The least kinetic energy at given moments

(a) A state of a particle on the line has ⟨y⟩ = 59/23, ⟨y²⟩ = 381/46, ⟨y³⟩ = 726/23 and ⟨y⁴⟩ = 3165/23, where y = e^(−x). Bound the least possible value T of ‖∇ψ‖² for such a state, with ‖ψ‖ = 1.
(b) As in (a), with ⟨y⟩ = 101/42, ⟨y²⟩ = 205/28, ⟨y³⟩ = 186/7 and ⟨y⁴⟩ = 445/4.

Bounds are rounded outwards (lower ones down, upper ones up). Gaps and percentages come from the rounded numbers as printed.

(a) Every real W(x) gives T ≥ ⟨W′ − W²⟩. For W = ΣaᵢWᵢ that is a·b − a·Ma, with bᵢ = ⟨Wᵢ′⟩ and Mᵢⱼ = ⟨WᵢWⱼ⟩, and it is largest at Ma = b/2.

Take W₁ = 1:
  b₁ = 0
  M₁₁ = 1
That gains nothing.

Add W₂ = y:
  b₂ = ⟨−y⟩ = −59/23
  M₁₂ = ⟨y⟩ = 59/23
  M₂₂ = ⟨y²⟩ = 381/46
The best field is W = 3481/1801 − 1357y/1801, so T ≥ (−(1357/1801)·(−59/23))/2 = 3481/3602 > 0.9664.

Add W₃ = y²:
  b₃ = ⟨−2y²⟩ = −381/23
  M₁₃ = ⟨y²⟩ = 381/46
  M₂₃ = ⟨y³⟩ = 726/23
  M₃₃ = ⟨y⁴⟩ = 3165/23
The best field is W = −28052y²/356789 − 98789y/356789 + 485759/356789, so T ≥ (−(98789/356789)·(−59/23) − (28052/356789)·(−381/23))/2 > 1.0063.

The given moments are those of ψ = (1 + y²)φ with φ = y e^(−y), as follows from ⟨yⁿ⁺¹⟩/⟨yⁿ⟩ = (n + 2)/2 under φ². In those averages
  norm = ⟨y⁴ + 2y² + 1⟩ = 15/2 + 3 + 1 = 23/2
  kinetic = ⟨y⁶ − 6y⁵ + 11y⁴ − 8y³ + 7y² − 2y + 1⟩ = 315/4 − 135 + 165/2 − 24 + 21/2 − 2 + 1 = 47/4
so T ≤ (47/4)/(23/2) = 47/46 < 1.0218.

So 1.0063 ≤ T ≤ 1.0218, a gap of 1.5% of the upper bound. The successive lower bounds 0.9664 and 1.0063 reach 94.6% and 98.5% of it.

(b) Take W₁ = 1:
  b₁ = 0
  M₁₁ = 1
That gains nothing.

Add W₂ = y:
  b₂ = ⟨−y⟩ = −101/42
  M₁₂ = ⟨y⟩ = 101/42
  M₂₂ = ⟨y²⟩ = 205/28
The best field is W = 10201/5428 − 2121y/2714, so T ≥ (−(2121/2714)·(−101/42))/2 = 10201/10856 > 0.9396.

Add W₃ = y²:
  b₃ = ⟨−2y²⟩ = −205/14
  M₁₃ = ⟨y²⟩ = 205/28
  M₂₃ = ⟨y³⟩ = 186/7
  M₃₃ = ⟨y⁴⟩ = 445/4
The best field is W = −95794y²/1643483 − 726195y/1643483 + 2447675/1643483, so T ≥ (−(726195/1643483)·(−101/42) − (95794/1643483)·(−205/14))/2 > 0.9580.

The given moments are those of ψ = (1 + y + y²)φ with φ = y e^(−y), as follows from ⟨yⁿ⁺¹⟩/⟨yⁿ⟩ = (n + 2)/2 under φ². In those averages
  norm = ⟨y⁴ + 2y³ + 3y² + 2y + 1⟩ = 15/2 + 6 + 9/2 + 2 + 1 = 21
  kinetic = ⟨y⁶ − 4y⁵ + 2y⁴ + 2y³ + 5y² + 2y + 1⟩ = 315/4 − 90 + 15 + 6 + 15/2 + 2 + 1 = 81/4
so T ≤ (81/4)/21 = 27/28 < 0.9643.

So 0.9580 ≤ T ≤ 0.9643, a gap of 0.65% of the upper bound. The successive lower bounds 0.9396 and 0.9580 reach 97.4% and 99.35% of it.